Building the Kantorovich potential of three electrons on 9 sites of a face-centred cubic lattice

A finite lattice model has three electrons, at most one per site. With coordinates in units of 1/√2, the sites are A (0,0,0), B (0,1,1), C (2,1,1), D (1,2,1), E (2,0,2), F (1,1,2), G (3,1,2), H (0,2,2), J (1,0,3). The Coulomb pair energy 60/r is rounded to w = 60, 42, 35, 30, 27, 23 at squared distances r² = 1, 2, 3, 4, 5, 7. The mean occupations are ρ = A 0.2, B 0.3, C 0.4, D 0.4, E 0.5, F 0.2, G 0.4, H 0.4, J 0.2. A plan is a mixture of configurations (lists of occupied sites) with these means, and V is the least mean repulsion of any plan. No quantum state with these occupations has less.

The pair energies are
   B  C  D  E  F  G  H  J
A 60 35 35 30 35 23 30 27
B    42 60 35 60 27 60 35
C       60 60 60 60 35 35
D          35 60 35 60 30
E             60 60 30 60
F                42 60 60
G                   27 35
H                      35

Given any potential u on the sites, call a configuration's repulsion minus its sum of u its net energy. If c is the lowest of the 84 net energies, averaging gives V ≥ c + Σ u_i ρ_i. Start from the Hartree potential Σ_{j≠i} w_ij ρ_j, rounded: u = A 95, B 124, C 131, D 123, E 115, F 156, G 107, H 107, J 112. The lowest are AFG, BFG, with c = 100 − 95 − 156 − 107 = −258, so V ≥ −258 + 354.5 = 96.5.

If every lowest configuration has at most k electrons in a set S, but ρ(S) > k, raising u on S by δ gains δ(ρ(S) − k), until a fuller configuration ties. Each step scans many sets for an S with a large gain. It lists the configurations that are lowest, then one that ties with them soonest and its present net energy. A site written twice counts double, and is raised by 2δ.
1. S = ABCDEGH has ρ = 2.6 but gets 2 from AFG, BFG. ACH has 3 there, at 100 − 95 − 131 − 107 = −233, so δ = 25. Now u = (120, 149, 156, 148, 140, 156, 132, 132, 112), c = −308, V ≥ 111.5.
2. S = CDEFGHJ has ρ = 2.5 but gets 2 from ACH, ADE, AFG, BCE, BCG, BFG. CEH has 3 there, at 125 − 156 − 140 − 132 = −303, so δ = 5. Now u = (120, 149, 161, 153, 145, 161, 137, 137, 117), c = −318, V ≥ 114.
3. S = EGJ has ρ = 1.1 but gets at most 1 from ACH, ADE, AFG, BCE, BCG, BFG, CEH. BEG has 2 there, at 122 − 149 − 145 − 137 = −309, so δ = 9. Now u = (120, 149, 161, 153, 154, 161, 146, 137, 126), c = −327, V ≥ 114.9.
4. S = J has ρ = 0.2 but gets none from ADE, AFG, BCE, BCG, BEG, BFG, CEH. DGJ has 1 there, at 100 − 153 − 146 − 126 = −325, so δ = 2. Now u = (120, 149, 161, 153, 154, 161, 146, 137, 128), c = −327, V ≥ 115.3.
5. S = BDH has ρ = 1.1 but gets at most 1 from ADE, AFG, BCE, BCG, BEG, BFG, CEH, DGJ. BDE has 2 there, at 130 − 149 − 153 − 154 = −326, so δ = 1. Now u = (120, 150, 161, 154, 154, 161, 146, 138, 128), c = −328, V ≥ 115.4.
6. S = ABHJ has ρ = 1.1 but gets 1 from ADE, BCE, BCG, BDE, BDG, BEG, BFG, CEH, DGJ. BCJ has 2 there, at 112 − 150 − 161 − 128 = −327, so δ = 1. Now u = (121, 151, 161, 154, 154, 161, 146, 139, 129), c = −329, V ≥ 115.5.
7. S = ABCDDFFHHJ has ρ = 3.1 but gets at most 3 from ADE, BCE, BCG, BCJ, BDE, BDG, BEG, BFG, BGJ, CEH, DGJ. CHJ has 4 there, at 105 − 161 − 139 − 129 = −324, so δ = 5. Now u = (126, 156, 166, 164, 154, 171, 146, 149, 134), c = −344, V ≥ 116.

The lowest configurations can now be mixed into ρ, and such a plan attains the bound:
probability | configuration | repulsion | sum of u
0.3 | CEH | 60 + 35 + 30 = 125 | 469
0.2 | ADE | 35 + 30 + 35 = 100 | 444
0.2 | BFG | 60 + 27 + 42 = 129 | 473
0.1 | BDG | 60 + 27 + 35 = 122 | 466
0.1 | CHJ | 35 + 35 + 35 = 105 | 449
0.1 | DGJ | 35 + 30 + 35 = 100 | 444
Hence V = 0.3·125 + 0.2·100 + 0.2·129 + 0.1·122 + 0.1·105 + 0.1·100 = 116, which is 60.83 below the mean field, Σ_{i<j} w_ij ρ_i ρ_j = 176.83. Relative to that 60.83, the gap was 32% initially, 3.3% after step 2, 1.2% after step 4 and 0.82% after step 6.

Since c doesn't depend on ρ, the same u is a tangent bound for every other density:
charge moved | tangent bound | exact | an optimal plan
0.1 from A to J | 116 + 0.1·8 = 116.8 | 116.8 | 0.3 CEH + 0.2 BFG + 0.2 DGJ + 0.1 ADE + 0.1 BDE + 0.1 CHJ
0.1 from B to C | 116 + 0.1·10 = 117 | 117.1 | 0.4 CEH + 0.1 ADE + 0.1 ADG + 0.1 BCJ + 0.1 BFG + 0.1 DFG + 0.1 DGJ
0.4 from D to C | 116 + 0.4·2 = 116.8 | 120.8 | 0.4 CEH + 0.2 AFG + 0.1 BCE + 0.1 BCG + 0.1 BCJ + 0.1 CGJ
0.4 from E to F | 116 + 0.4·17 = 122.8 | 125.7 | 0.2 BFG + 0.2 CHJ + 0.2 DFG + 0.1 ACH + 0.1 ADF + 0.1 BDE + 0.1 CFH